N-representability conditions along a potential curve: starting from the out-of-plane π electrons of the cation O=C=C(F)[SiH2+] with its C2–C3 bond stretched to 1.80 Å

We compare three geometries.
A. The cation C₂H₂FOSi⁺ (SMILES O=C=C(F)[SiH2+], with its heavy atoms numbered from the left), with its C2–C3 bond stretched from 1.33 to 1.80 Å. Bond lengths in Å: O–C2 1.14; C3–Si 1.85.
B. The cation C₂H₂FOSi⁺, with its C2–C3 bond stretched from 1.33 to 2.15 Å. Bond lengths in Å: O–C2 1.14; C3–Si 1.85.
C. The cation C₂H₂FOSi⁺, with its C2–C3 bond stretched from 1.33 to 2.55 Å. Bond lengths in Å: O–C2 1.14; C3–Si 1.85.

We keep 6 electrons in 5 localized RHF/6-31G* orbitals, and freeze the other 38. Filled in the mean field: 1 = π(O–C2), 2 = p(F), 3 = π(C3–Si). Empty: 4 = π*(C3–Si), 5 = π*(O–C2).

H = Σ h_pq E_pq + ½ Σ (pq|rs)(E_pq E_rs − δ_qr E_ps), where E_pq = a_p†a_q + b_p†b_q, and a and b annihilate up and down electrons. Our bounds are for this finite model, defined by these rounded integrals, with h_pq = h_qp, (pq|rs) = (qp|rs) = (rs|pq) and all others zero. Repulsion integrals under 10 were replaced by their mean field. All energies are in millihartree. H leaves out the nuclear repulsion and the frozen electrons' energy, which change with the geometry, so only the gaps can be compared between geometries. Each integral is given at A/B/C.
h11 = −2211/−2089/−1982, h22 = −2642/−2648/−2652, h33 = −1983/−1941/−1928, h44 = −1446/−1458/−1452, h55 = −1801/−1664/−1524, h12 = 9/4/1, h13 = −46/−19/−7, h14 = 23/10/0, h15 = 7/−21/−41, h23 = −118/−119/−119, h24 = 87/95/95, h25 = 11/18/0, h34 = −272/−273/−267, h35 = −18/−9/8, h45 = −21/−10/10
(11|11) = 655/649/648, (11|22) = 150/137/125, (11|33) = 194/163/143, (11|44) = 146/133/121, (11|55) = 516/531/530, (22|22) = 903/908/911, (22|33) = 293/296/298, (22|44) = 233/240/240, (22|55) = 192/164/145, (33|33) = 424/438/446, (33|44) = 325/342/346, (33|55) = 259/202/171, (44|44) = 345/348/348, (44|55) = 184/159/140, (55|55) = 542/565/570
(15|15) = 136/143/142, (24|24) = 11/13/13, (34|34) = 84/96/98, (35|35) = 32/0/0
(11|14) = −23/−10/0, (11|15) = 114/111/112, (11|25) = 14/0/0, (11|34) = 32/25/19, (11|35) = −58/−28/−11, (11|45) = −23/−10/0, (22|15) = −23/−18/−15, (22|23) = 14/13/12, (22|24) = −78/−84/−84, (22|25) = −40/−18/0, (22|34) = 61/66/67, (22|35) = 33/17/0, (22|45) = 26/14/0, (33|15) = −38/−27/−20, (33|34) = 86/92/95, (33|35) = 51/30/15, (33|45) = 32/18/0, (44|15) = −21/−18/−14, (44|24) = 13/12/12, (44|35) = 37/21/10, (44|45) = 15/0/0, (55|13) = 21/0/0, (55|14) = −10/0/0, (55|15) = −18/−19/−20, (55|25) = 15/0/0, (55|34) = 55/38/28, (55|35) = −59/−32/−14, (55|45) = −14/0/0
(13|15) = −17/0/0, (14|15) = −12/0/0, (15|34) = −11/0/0, (23|34) = 10/11/11, (34|35) = 17/10/0, (34|45) = 19/11/0, (35|45) = 14/0/0

We want one set of conditions that bounds the energy E of the lowest singlet well at all three geometries. Which are needed where? The variational 2-RDM (two-electron reduced density matrix) lower bound, or bootstrap, is a semidefinite program. Its unknowns are the one- and two-body moments (expectation values), and it minimizes ⟨H⟩ under conditions that the true state meets. The moments that it finds, the minimizer, need not be those of any state. They can be taken real, and averaged over spin rotations. We start with the sum rules ⟨N⟩ = 6, ⟨E_pq N⟩ = 6⟨E_pq⟩ and ⟨S²⟩ = 0, and with ⟨O†O⟩ ≥ 0 for every O that removes two electrons (the P condition), adds two (Q) or moves one (G). At each step we try further conditions, going on to larger ones, up to a limit, if none gains much. We shortlist them by their results, and from that list keep the cheapest that lowers the largest gap at least half as much as the best.

For orbital 1, say, α1 = a1†a1, β1 = b1†b1, α1′ = 1 − α1, n1 = E11, m1 = 2 − n1, S1 is its spin, and z1 and d1 project on zero and double occupation. Numbers are computed in floating point unless they are called proved. Proved bounds are rounded outwards. Unproved energies and gains can be off by 1 in their last digit, as we round them so that they add up. Working uses the printed numbers, an expectation value given without working uses the unrounded moments, and a 0 may be a small number rounded.

The upper bounds come from trial states. Their main configurations are given as the number of electrons in each orbital, with their weights rounded down.
At A, the lowest singlet eigenvector is at −9178.734, with 22200 93.3%, 22020 3.1%, 02202 1.7%, 22110 0.77%, 12201 0.21%, 22011 0.14%.
At B, the lowest singlet eigenvector is at −9019.851, with 22200 91.7%, 22020 4.5%, 02202 1.9%, 22110 1.0%, 21120 0.20%, 12201 0.20%.
At C, the lowest singlet eigenvector is at −8897.692, with 22200 91.8%, 22020 4.6%, 02202 1.9%, 22110 0.95%, 12201 0.20%, 21120 0.20%.

Step 1. P, Q and G leave gaps of 1.704, 0.808 and 0.489.

We look at A. We show a few of the moments, rounded, in units of 10⁻⁴. We mostly pick ones that differ a lot from the trial state's, or that a test below depends on.
moment | meaning | trial state | minimizer
m1m3 | holes in π(O–C2) times holes in π(C3–Si) | 50 | 497
m1n4 | holes in π(O–C2) times electrons in π*(C3–Si) | 74 | 514
m1n5 | holes in π(O–C2) times electrons in π*(O–C2) | 782 | 870
m3n5 | holes in π(C3–Si) times electrons in π*(O–C2) | 103 | 545
n4n5 | electrons in π*(C3–Si) times electrons in π*(O–C2) | 70 | 516
E51² | a pair from π(O–C2) to π*(O–C2) | −2673 | −2769
E53² | a pair from π(C3–Si) to π*(O–C2) | −464 | −862
Against the trial state, the minimizer changes the terms of H that move no electrons by +1.94. Among the others, it saves most on moving a pair from π(O–C2) to π*(O–C2) (−1.30), then a pair from π(C3–Si) to π*(O–C2) (−1.28), then an electron from π(C3–Si) to π*(O–C2) (−1.09).
With K = n4 + n5 electrons excited, ⟨K(K − 1)⟩/⟨K⟩ would be 1 for double excitations alone. It is 0.97 in the trial state and 1.68 in the minimizer, whose excitations come in larger bunches.

To find the numbered tests, we scan thousands of simple inequalities at the minimizer, and pick a few that it breaks, favouring short ones with a large estimated gain.

Erdahl's T1 condition is ⟨O†O + OO†⟩ ≥ 0 for any sum O of products of three annihilators. The three-body terms cancel.
(1) This tests the amplitude for moving a pair from π*(C3–Si) to π*(O–C2) with the T1 operators u = a1b3a5, v = a1a5b5 and w = a1a4b4, writing (u,v) for ⟨u†v + vu†⟩.
(u,u) = ⟨α1β3α5 + α1′β3′α5′⟩ = ⟨½ n5 + ¼ m1m3 − ¼ m1n5 − ¼ m3n5 − ⅓ S1·S3 + ⅓ S1·S5 − ⅓ S3·S5⟩ = ½(475) + ¼(497) − ¼(870) − ¼(545) − ⅓(−3) + ⅓(−24) − ⅓(3) = 0
(v,v) = ⟨α1α5β5 + α1′α5′β5′⟩ = ⟨½ m1 + d5 − ½ m1n5⟩ = ½(463) + 219 − ½(870) = 15.5
(w,w) = ⟨α1α4β4 + α1′α4′β4′⟩ = ⟨½ m1 + d4 − ½ m1n4⟩ = ½(463) + 351 − ½(514) = 325.5
(u,v) = ⟨b5†b3α1′ − b5†b3α5⟩ = ⟨−½ E53n5 + ⅓ E53m1 − ⅙ E51E13⟩ = −½(−3) + ⅓(−65) − ⅙(−21) ≈ −16.7
(u,w) = ⟨−a4†b4†b3a5⟩ = ⟨−½ E43E45⟩ = −½(−53) = 26.5
(v,w) = ⟨a5†b5†b4a4⟩ = ⟨½ E54²⟩ = ½(146) = 73
For O = 4u + 3v − w, (O,O) = 16(0) + 9(15.5) + 325.5 + 24(−16.7) − 8(26.5) − 6(73) ≈ −586, which is impossible. The trial state gives 171. Mixing in 586/757 ≈ 77% of the trial state would repair it, so alone it can close at most that much of the gap.

We look at B.
moment | meaning | trial state | minimizer
m1n4 | holes in π(O–C2) times electrons in π*(C3–Si) | 60 | 796
m3n5 | holes in π(C3–Si) times electrons in π*(O–C2) | 67 | 789
n4n5 | electrons in π*(C3–Si) times electrons in π*(O–C2) | 61 | 799
E53 | an electron from π(C3–Si) to π*(O–C2) | 264 | 260
E51² | a pair from π(O–C2) to π*(O–C2) | −2856 | −2941
Against the trial state, the minimizer changes the terms of H that move no electrons by +0.12. Among the others, it saves most on moving a pair from π(O–C2) to π*(O–C2) (−1.20).
⟨K(K − 1)⟩/⟨K⟩ is 1.93, against 0.98 in the trial state.

(2) This tests the amplitude for moving a pair from π(C3–Si) to π*(C3–Si) with the T1 operators u = a3b3a5 and v = a4b4a5.
(u,u) = ⟨α3β3α5 + α3′β3′α5′⟩ = ⟨½ n5 + z3 − ½ m3n5⟩ = ½(476) + 471 − ½(789) = 314.5
(v,v) = ⟨α4β4α5 + α4′β4′α5′⟩ = ⟨1 − n4 − ½ n5 + d4 + ½ n4n5⟩ = 10000 − 1089 − ½(476) + 488 + ½(799) = 9560.5
(u,v) = ⟨a4†b4†b3a3⟩ = ⟨½ E43²⟩ = ½(−4169) = −2084.5
For O = 5u + v, (O,O) = 25(314.5) + 9560.5 + 10(−2084.5) = −3422, which is impossible. The trial state gives 4846.

We look at C.
moment | meaning | trial state | minimizer
m3 | holes in π(C3–Si) | 1069 | 1059
m1n4 | holes in π(O–C2) times electrons in π*(C3–Si) | 53 | 849
m3n5 | holes in π(C3–Si) times electrons in π*(O–C2) | 51 | 828
n4n5 | electrons in π*(C3–Si) times electrons in π*(O–C2) | 53 | 849
E51² | a pair from π(O–C2) to π*(O–C2) | −2825 | −2882
Against the trial state, the minimizer changes the terms of H that move no electrons by −0.16. Among the others, it saves most on moving a pair from π(O–C2) to π*(O–C2) (−0.81).
⟨K(K − 1)⟩/⟨K⟩ is 2.03, against 0.99 in the trial state.

(3) This tests the amplitude for moving an electron from π(C3–Si) to π*(C3–Si) with the T1 operators u = b3a4a5 and v = a3b3a5.
(u,u) = ⟨β3α4α5 + β3′α4′α5′⟩ = ⟨½ m3 − ¼ m3n4 − ¼ m3n5 + ¼ n4n5 − ⅓ S3·S4 − ⅓ S3·S5 + ⅓ S4·S5⟩ = ½(1059) − ¼(2024) − ¼(828) + ¼(849) − ⅓(−70) − ⅓(0) + ⅓(0) ≈ 52
(v,v) = ⟨α3β3α5 + α3′β3′α5′⟩ = ⟨½ n5 + z3 − ½ m3n5⟩ = ½(449) + 472 − ½(828) = 282.5
(u,v) = ⟨a4†a3β3′ − a4†a3α5⟩ = ⟨½ E43m3 − ⅙ E43n5 + ⅙ E53E45⟩ = ½(297) − ⅙(18) + ⅙(−9) = 144
For O = 3u − v, (O,O) = 9(52) + 282.5 − 6(144) = −113.5, which is impossible. The trial state gives 115.

Braces limit O to some orbitals. Doublet or quartet limits O to that spin. We can ask that a few orbitals have a positive reduced density matrix, with only the electron numbers and spins that the other orbitals can complete. Its higher moments are new unknowns, shared with any other condition on those orbitals.
A condition's cost is its number of Lagrange multipliers: one for an equation or inequality, and r(r + 1)/2 for each spin block with r rows, which makes 1000 for P, Q and G. Its gain is the rise in the bound when we add it and solve again.
To search for good orbitals for a type of condition, we estimate the gains of many choices at one geometry, solve with up to three of the most promising, and list the best at that geometry. Other candidates may just take the orbitals of a numbered test. In all we solve with 14 conditions, and list 9.
condition | cost | gain at A | gain at B | gain at C | largest gap
(1) alone | 1 | 0.422 | 0.000 | 0.000 | 1.282
(3) with any coefficients | 3 | 0.016 | 0.085 | 0.128 | 1.688
density matrix of {3,4} | 15 | 0.074 | 0.004 | 0.000 | 1.630
density matrix of {1,2} | 15 | 0.000 | 0.000 | 0.000 | 1.704
T1 on {1,3,5} | 37 | 0.938 | 0.140 | 0.015 | 0.766
quartet T1 | 55 | 0.000 | 0.000 | 0.000 | 1.704
(2) for every choice of orbitals | 60 | 0.000 | 0.162 | 0.177 | 1.704
(3) for every choice of orbitals | 60 | 0.012 | 0.063 | 0.115 | 1.692
density matrix of {3,4,5} | 91 | 1.197 | 0.661 | 0.446 | 0.507
We keep T1 on {1,3,5}, and the gaps become 0.766, 0.668 and 0.474.

Step 2. The largest gap is at A.
moment | meaning | trial state | minimizer
m1m3 | holes in π(O–C2) times holes in π(C3–Si) | 50 | 254
m1n4 | holes in π(O–C2) times electrons in π*(C3–Si) | 74 | 280
m3n5 | holes in π(C3–Si) times electrons in π*(O–C2) | 103 | 294
E51² | a pair from π(O–C2) to π*(O–C2) | −2673 | −2715
E53² | a pair from π(C3–Si) to π*(O–C2) | −464 | −651
⟨K(K − 1)⟩/⟨K⟩ is 1.29, against 0.97 in the trial state.

(4) This tests the amplitude for moving an electron from π(C3–Si) to π*(C3–Si) with the T1 operators u = a1b3a5, v = a1b4a5 and w = a1b1a4.
(u,u) = ⟨α1β3α5 + α1′β3′α5′⟩ = ⟨½ n5 + ¼ m1m3 − ¼ m1n5 − ¼ m3n5 − ⅓ S1·S3 + ⅓ S1·S5 − ⅓ S3·S5⟩ = 5
(v,v) = ⟨α1β4α5 + α1′β4′α5′⟩ = ⟨½ m1 − ¼ m1n4 − ¼ m1n5 + ¼ n4n5 − ⅓ S1·S4 + ⅓ S1·S5 − ⅓ S4·S5⟩ = 10
(w,w) = ⟨α1β1α4 + α1′β1′α4′⟩ = ⟨½ n4 + z1 − ½ m1n4⟩ = 469
(u,v) = ⟨−b4†b3α1′ + b4†b3α5⟩ = ⟨−⅓ E43m1 + ⅓ E43n5 + ⅙ E41E13 + ⅙ E53E45⟩ = −11
(u,w) = ⟨a5†b3†b1a4⟩ = ⟨⅓ E31E54 + ⅙ E51E34⟩ = −42
(v,w) = ⟨a5†b4†b1a4⟩ = ⟨⅙ E51n4 + ⅓ E41E54⟩ = 14
For O = 18u + 12v + w, (O,O) = 324(5) + 144(10) + 469 + 432(−11) + 36(−42) + 24(14) = −2399, which is impossible. The trial state gives 752. So alone it can close at most 2399/3151 ≈ 76% of the gap.

T2 is like T1, but for products of a creator followed by two annihilators. T2′ extends T2 by letting each of its two squares add its own single annihilators, on any of the same orbitals, to O. Three sets in braces give the orbitals for each of O's three factors.
We solve with 13 conditions, and list 7.
condition | cost | gain at A | gain at B | gain at C | largest gap
(4) alone | 1 | 0.096 | 0.000 | 0.000 | 0.670
quartet T1 | 55 | 0.000 | 0.000 | 0.000 | 0.766
density matrix of {3,4,5} | 91 | 0.395 | 0.527 | 0.436 | 0.371
T2′ on {3,4,5}†{1}{5} | 111 | 0.205 | 0.041 | 0.001 | 0.627
T2′ on {3,4}†{5}{3,4} | 115 | 0.012 | 0.228 | 0.239 | 0.754
(4) for every choice of orbitals | 120 | 0.096 | 0.001 | 0.000 | 0.670
T2 on {3,4,5}†{1}{1,4,5} | 141 | 0.273 | 0.270 | 0.226 | 0.493
We keep the density matrix of {3,4,5}, and the gaps become 0.371, 0.141 and 0.038.

Step 3. The largest gap is at A.
moment | meaning | trial state | minimizer
m1m3 | holes in π(O–C2) times holes in π(C3–Si) | 50 | 97
m1n4 | holes in π(O–C2) times electrons in π*(C3–Si) | 74 | 125
m1n5 | holes in π(O–C2) times electrons in π*(O–C2) | 782 | 799
E51² | a pair from π(O–C2) to π*(O–C2) | −2673 | −2692
E41E53 | electrons from π(O–C2) to π*(C3–Si) and from π(C3–Si) to π*(O–C2) | −282 | −556

(5) This tests the amplitude for moving an electron from π*(C3–Si) to π*(O–C2) with the T1 operators u = a1a5b5, v = a1a4b5 and w = a3a4b5.
(u,u) = ⟨α1α5β5 + α1′α5′β5′⟩ = ⟨½ m1 + d5 − ½ m1n5⟩ = 11
(v,v) = ⟨α1α4β5 + α1′α4′β5′⟩ = ⟨½ m1 − ¼ m1n4 − ¼ m1n5 + ¼ n4n5 + ⅓ S1·S4 − ⅓ S1·S5 − ⅓ S4·S5⟩ = 26
(w,w) = ⟨α3α4β5 + α3′α4′β5′⟩ = ⟨½ m3 − ¼ m3n4 − ¼ m3n5 + ¼ n4n5 + ⅓ S3·S4 − ⅓ S3·S5 − ⅓ S4·S5⟩ = 16
(u,v) = ⟨−a5†a4α1′ + a5†a4β5⟩ = ⟨½ E54n5 − ⅙ E54m1 − ⅙ E51E14⟩ = 14
(u,w) = ⟨a1†a5†a4a3⟩ = ⟨⅙ E13E54 − ⅙ E53E14⟩ = 1
(v,w) = ⟨−a3†a1 + a3†a1α4 + a3†a1β5⟩ = ⟨−½ E31 + ⅙ E31n4 + ⅓ E31n5 − ⅙ E41E34 + ⅙ E51E35⟩ = −14
For O = 6u − 5v − 4w, (O,O) = 36(11) + 25(26) + 16(16) − 60(14) − 48(1) + 40(−14) = −146, which is impossible. The trial state gives 88.

We solve with 12 conditions, and list 6.
condition | cost | gain at A | gain at B | gain at C | largest gap
T1 on {5}{1,3}{4,5} | 24 | 0.012 | 0.000 | 0.000 | 0.359
quartet T1 | 55 | 0.000 | 0.000 | 0.000 | 0.371
density matrix of {1,4,5} | 91 | 0.133 | 0.087 | 0.025 | 0.238
T2 on {1,3,4}†{1}{4,5} | 99 | 0.010 | 0.000 | 0.000 | 0.361
T1 on {1,4}{1,4,5}{3,4,5} | 146 | 0.119 | 0.018 | 0.001 | 0.252
T2′ on {1,3,4,5}†{1}{5} | 146 | 0.002 | 0.000 | 0.000 | 0.369
We keep the density matrix of {1,4,5}, and the gaps become 0.238, 0.054 and 0.013.

Step 4. The largest gap is at A. The unit is now 10⁻⁵.
moment | meaning | trial state | minimizer
m1m3 | holes in π(O–C2) times holes in π(C3–Si) | 496 | 644
m1n4 | holes in π(O–C2) times electrons in π*(C3–Si) | 738 | 910
n4n5 | electrons in π*(C3–Si) times electrons in π*(O–C2) | 700 | 868
E51 | an electron from π(O–C2) to π*(O–C2) | −6013 | −6001
E41E53 | electrons from π(O–C2) to π*(C3–Si) and from π(C3–Si) to π*(O–C2) | −2815 | −4341

We solve with 12 conditions, and list 6.
condition | cost | gain at A | gain at B | gain at C | largest gap
quartet T1 | 55 | 0.000 | 0.000 | 0.000 | 0.238
T2′ on {1,2} | 81 | 0.000 | 0.000 | 0.000 | 0.238
T2′ on {1,5}†{5}{3,4} | 146 | 0.001 | 0.000 | 0.000 | 0.237
T1 on {1,3,4,5} | 220 | 0.159 | 0.009 | 0.002 | 0.079
density matrices of {1,3,4}, {1,3,5} and {2,3,4} | 273 | 0.081 | 0.039 | 0.010 | 0.157
T2 on {1,5}†{1,5}{2,3,4} | 378 | 0.067 | 0.001 | 0.000 | 0.171
We keep T1 on {1,3,4,5}, and the gaps become 0.079, 0.045 and 0.011.

The non-parallelity error, the largest gap less the smallest, has gone from 1.215 to 0.068. For comparison, P, Q and G would leave 0.044, 0.288 and 0.215 with all of T1 at a cost of 875, or 0.001, 0.000 and 0.000 with all of T2′ at a cost of 10455.

For the conditions that we kept, the Lagrange multipliers write H as a constant plus terms with nonnegative expectation values (a sum-of-squares certificate, too long to print). Rounding them and the trial states, checking in exact arithmetic and rounding the result outwards proves −9178.813 ≤ E(A) ≤ −9178.733, −9019.897 ≤ E(B) ≤ −9019.851 and −8897.704 ≤ E(C) ≤ −8897.692.
Evaluating the certificate in the trial state shows where the remaining gap at A is, rounded so as to add up: 0.008 in P, 0.015 in Q, 0.029 in G, 0.006 in the density matrix of {3,4,5}, 0.006 in the density matrix of {1,4,5} and 0.015 in T1 on {1,3,4,5}. The other condition has under 0.001.